Is there a gap in a chain that penalizes one entangled pair state?

Each site of an infinite chain has the states |0⟩, |1⟩, |2⟩, |3⟩, and H = Σhᵢ, where hᵢ acts on 2 consecutive sites as P₁, the projector on
P₁: 3|03⟩ + |10⟩ + |21⟩ + 2|32⟩
Bound Δ, the infimum of the positive spectrum over all finite defects and domain walls between zero-energy states.

All bounds are rounded outwards (lower ones down, upper ones up). The percentage after “at least” comes from the printed bounds, and is rounded down.

The moves conserve the count N(1) + N(3). Up to period 3, the repeating patterns on which no term acts are 0, 1, 2, 3, 02, 13, 002, 012, 013, 022, 023, 113, 123 and 133.

Upper bounds. H maps a finite defect in such patterns only to other shapes and positions of it, and any positive level among these is at least Δ (z is the Bloch phase per step, tried at ±1). A search of hundreds of defects for low levels gave these examples:
- …222 1 000…, …222 03 000… and …222 32 000… form a closed class, which travels in steps of 1. On it 15H = [[2+z+z⁻¹,3+3z⁻¹,2+2z⁻¹], [3+3z,9,6], [2+2z,6,4]]. At z = −1 there are 2 zero modes, and the next level is 13/15.
- …111 0 333…, …111 21 333… and …111 32 333… form a closed class, which travels in steps of 1. On it 15H = [[10+3z+3z⁻¹,1+3z⁻¹,2+6z⁻¹], [1+3z,1,2], [2+6z,2,4]]. At z = −1 there are 2 zero modes, and the next level is 3/5.
- …000 3 222…, …000 10 222… and …000 21 222… form a closed class, which travels in steps of 1. On it 15H = [[13+6z+6z⁻¹,3+2z⁻¹,3+2z⁻¹], [3+2z,1,1], [3+2z,1,1]]. At z = −1 there are 2 zero modes, and the next level is 1/5.

On 3 sites, h₁+h₂ splits the strings on which it acts into connected classes:
003 010 021 032 102 212 322: [[9,3,3,6,0,0,0], [3,1,1,2,0,0,0], [3,1,1,2,0,0,0], [6,2,2,13,3,3,6], [0,0,0,3,1,1,2], [0,0,0,3,1,1,2], [0,0,0,6,2,2,4]]/15, eigenvalues 0 (×5), 3/5, 7/5
030 100 203 210 221 232 320: [[9,3,0,3,0,0,6], [3,1,0,1,0,0,2], [0,0,9,3,3,6,0], [3,1,3,2,1,2,2], [0,0,3,1,1,2,0], [0,0,6,2,2,4,0], [6,2,0,2,0,0,4]]/15, eigenvalues 0 (×5), 14/15, 16/15
031 101 211 303 310 321 332: [[9,3,3,0,0,6,0], [3,1,1,0,0,2,0], [3,1,1,0,0,2,0], [0,0,0,9,3,3,6], [0,0,0,3,1,1,2], [6,2,2,3,1,5,2], [0,0,0,6,2,2,4]]/15, eigenvalues 0 (×5), 13/15, 17/15
033 103 110 121 132 213 323: [[9,3,0,0,0,3,6], [3,10,3,3,6,1,2], [0,3,1,1,2,0,0], [0,3,1,1,2,0,0], [0,6,2,2,4,0,0], [3,1,0,0,0,1,2], [6,2,0,0,0,2,4]]/15, eigenvalues 0 (×5), 4/5, 6/5

Lower bounds. Let εₘ be the least nonzero level of m consecutive terms with open ends. Terms more than 1 apart commute, so their products are ≥ 0, and ‖h‖ ≤ 1. Squaring the block and adding its translates, as Knabe did, then gives Δ ≥ (mεₘ − 1)/(m − 1). A semidefinite program also finds a γ for which H² − γH splits into positive m-term pieces and positive distant products, so Δ ≥ γ.
m | largest matrix | εₘ ≥ | in the class of | Knabe | unknowns in the program | γ | seconds
2 | 7 | 3/5 | 003 | 1/5 | 1 | 0.200000 | 0.02
3 | 28 | 0.4343 | 0003 | 0.151 | – | not run | 0.02
4 | 58 | 0.3527 | 00003 | 0.136 | – | not run | 0.06
5 | 232 | 0.3071 | 000003 | 0.133 | – | not run | 0.3

A short certificate, checked exactly, is M = {h₁,h₂} + (2/5)h₁ + (2/5)h₂ ≥ 0, with h² = h. The anticommutators have total weight 1 at distance 1, as in H², and farther terms commute and have products ≥ 0. So the translates of M add up to at most H² − (1/5)H, and Δ ≥ 1/5. On each class of connected states on which a term acts, M is
003 010 021 032 102 212 322: eigenvalues 0 (×6), 28/25
030 100 203 210 221 232 320: eigenvalues 0 (×5), 14/45, 112/225
031 101 211 303 310 321 332: eigenvalues 0 (×5), 52/225, 136/225
033 103 110 121 132 213 323: eigenvalues 0 (×5), 4/25, 18/25

The certificate meets the last defect's level, so Δ = 1/5 exactly. The level ε₅ exceeds Δ by at least 53%.